Casimir inequalities for the spin-½ Heisenberg chain of linked pentagons

Each cell n ∈ ℤ has spins aₙ, bₙ, cₙ, dₙ and fₙ of length ½ (ħ = 1), and

H = Σₙ [aₙ·bₙ + bₙ·dₙ + dₙ·fₙ + aₙ·cₙ + cₙ·fₙ + 2 fₙ·aₙ₊₁].

Bound the ground-state energy per cell, e, in exact rationals by adding angular momenta.

Bounds and percentage ranges are rounded outwards (lower ends down, upper ends up). The gap and percentages come from the printed bounds.

Averaged over n, let x = ⟨aₙ·bₙ + dₙ·fₙ⟩/2, y = ⟨bₙ·dₙ⟩, z = ⟨aₙ·cₙ + cₙ·fₙ⟩/2 and u = ⟨fₙ·aₙ₊₁⟩, so that e = 2x + y + 2z + 2u. A block here is two groups of spins, with one coupling inside each and one between them. The pairs in a group of total length A add up to [A(A + 1) − Σs(s + 1)]/2, and groups of lengths A ≥ B have a scalar product in [−B(A + 1), AB]. A block's lowest level, averaged over its images under the lattice's symmetries, is a linear inequality on the means, and a linear program combines these.

Single bonds give x ≥ −3/4, y ≥ −3/4, z ≥ −3/4 and u ≥ −3/4, so e ≥ −3/2 − 3/4 − 3/2 − 3/2 = −21/4 = −5.25.

Blocks of three spins:
- b₁·(a₁ + d₁) ≥ −½×(1 + 1), so x + y ≥ −1 (the last optimum had −3/2).
- a₁·(b₁ + c₁) ≥ −½×(1 + 1), so x + z ≥ −1 (was −3/2).
- f₁·(d₁ + a₂) ≥ −½×(1 + 1), so x + u ≥ −1 (was −3/2).
- f₁·(c₁ + a₂) ≥ −½×(1 + 1), so z + u ≥ −1 (was −3/2).
Then e = (x + y) + (1/2)(x + z) + (1/2)(x + u) + (3/2)(z + u) ≥ −1 − 1/2 − 1/2 − 3/2 = −7/2 = −3.5. An optimal point is x = −1/2, y = −1/2, z = −1/2, u = −1/2.

Blocks of four spins:
- f₁·(c₁ + d₁ + a₂) ≥ −½×(3/2 + 1), so x + z + u ≥ −5/4 (was −3/2).
Then e = (x + y) + (x + z + u) + (z + u) ≥ −1 − 5/4 − 1 = −13/4 = −3.25. An optimal point is x = −1/4, y = −3/4, z = −1/4, u = −3/4. Such blocks of five or six gain nothing in x, y, z and u alone.

Bring in the uncoupled p = ⟨bₙ·cₙ + cₙ·dₙ⟩/2, q = ⟨dₙ·aₙ₊₁ + fₙ·bₙ₊₁⟩/2 and r = ⟨cₙ·aₙ₊₁ + fₙ·cₙ₊₁⟩/2, which must cancel in the end:
- With c₁ + d₁ + a₂ of length ½ or 3/2, 3 f₁·(c₁ + d₁ + a₂) + c₁·d₁ + c₁·a₂ + d₁·a₂ is at least −9/4 − 3/4 = −3 or −15/4 + 3/4 = −3, so 3x + 3z + 3u + p + q + r ≥ −3.
- With b₁ + d₁ of length 0 or 1, −2 c₁·(b₁ + d₁) + b₁·d₁ is at least 0 − 3/4 = −3/4 or −1 + 1/4 = −3/4, so y − 4p ≥ −3/4.
- With c₁ + d₁ of length 0 or 1, −2 a₂·(c₁ + d₁) + c₁·d₁ is at least 0 − 3/4 = −3/4 or −1 + 1/4 = −3/4, so p − 2q − 2r ≥ −3/4.
Then e = (2/3)(3x + 3z + 3u + p + q + r) + (3/4)y + (1/4)(y − 4p) + (1/3)(p − 2q − 2r) ≥ −2 − 9/16 − 3/16 − 1/4 = −3. An optimal point is x = −1/4, y = −3/4, z = −1/8, u = −3/4, p = 0, q = 1/4, r = 1/8.

All two-group blocks of up to six among seven consecutive spins (ordered a₁, b₁, c₁, d₁, f₁, a₂, …), with 18 unknowns, stay at −3. The uncoupled p, q and r were picked with hindsight, by trying subsets of the means in this program's certificate.

From above, take products of blocks in which two groups at full length are coupled to their least total spin. The projection theorem gives the moments, and a bond between blocks has their product. Periods of 1 and 2 cells were searched.
- Single spins, repeated every cell: point a₁, d₁ up and b₁, c₁, f₁ down. Then x = −1/4, y = −1/4, z = (−1/4 + 1/4)/2 = 0 and u = −1/4, so e ≤ −5/4 = −1.25.
- Pairs, repeated every cell: couple b₁ with d₁ to a singlet, so that ⟨b₁·d₁⟩ = −3/4; likewise f₁ with a₂; point c₁ up. Then x = 0, y = −3/4, z = 0 and u = −3/4, so e ≤ −9/4 = −2.25.
- Up to five spins, repeated every two cells: couple b₁ with d₁ to a singlet, so that ⟨b₁·d₁⟩ = −3/4; likewise b₂ with d₂; likewise f₂ with a₃; couple c₁ + a₂ (spin 1) with f₁ + c₂ (spin 1) to a singlet, so that, for example, ⟨c₁·f₁⟩ = −1/2. Then x = 0, y = −3/4, z = (2×0 − 2×1/2)/4 = −1/4 and u = (−1/2 − 3/4)/2 = −5/8, so e ≤ −5/2 = −2.5.

Numerically, locally translation-invariant density matrices on 11 spins certify e ≥ −2.743 (0.7 s for the best cluster tried), and a matrix-product state of bond dimension 32 certifies e ≤ −2.720 (1 s). The gap between the rational bounds −3 and −5/2 is 0.500, about 18% of |e| ≈ 2.720. By the numerical bounds, the rational lower bound's own error is 51 to 56% of that gap.

The matrix-product state has x = −0.126, y = −0.704, z = −0.308, u = −0.574, p = −0.007, q = 0.087 and r = 0.179 (uncertified). Its excess over −3 is the sum of each inequality's slack times its multiplier:

inequality | slack | multiplier | product
3x + 3z + 3u + p + q + r ≥ −3 | 0.235 | 2/3 | 0.157
y ≥ −3/4 | 0.046 | 3/4 | 0.035
y − 4p ≥ −3/4 | 0.074 | 1/4 | 0.019
p − 2q − 2r ≥ −3/4 | 0.211 | 1/3 | 0.070

These products, from the rounded means, add up to 0.281.

With coupling J on the u bonds, e = 2x + y + 2z + Ju. Keep to coupled pairs. Other blocks then matter too:
- c₁·(a₁ + f₁) ≥ −½×(1 + 1), so z ≥ −1/2.

J | optimal x, y, z, u | e ≥
0 to 1 | −1/2, −1/2, −1/2, −1/4 | −5/2 − (1/4)J
1 to 2 | −1/4, −3/4, −1/2, −1/2 | −9/4 − (1/2)J
2 to 4 | −1/4, −3/4, −1/4, −3/4 | −7/4 − (3/4)J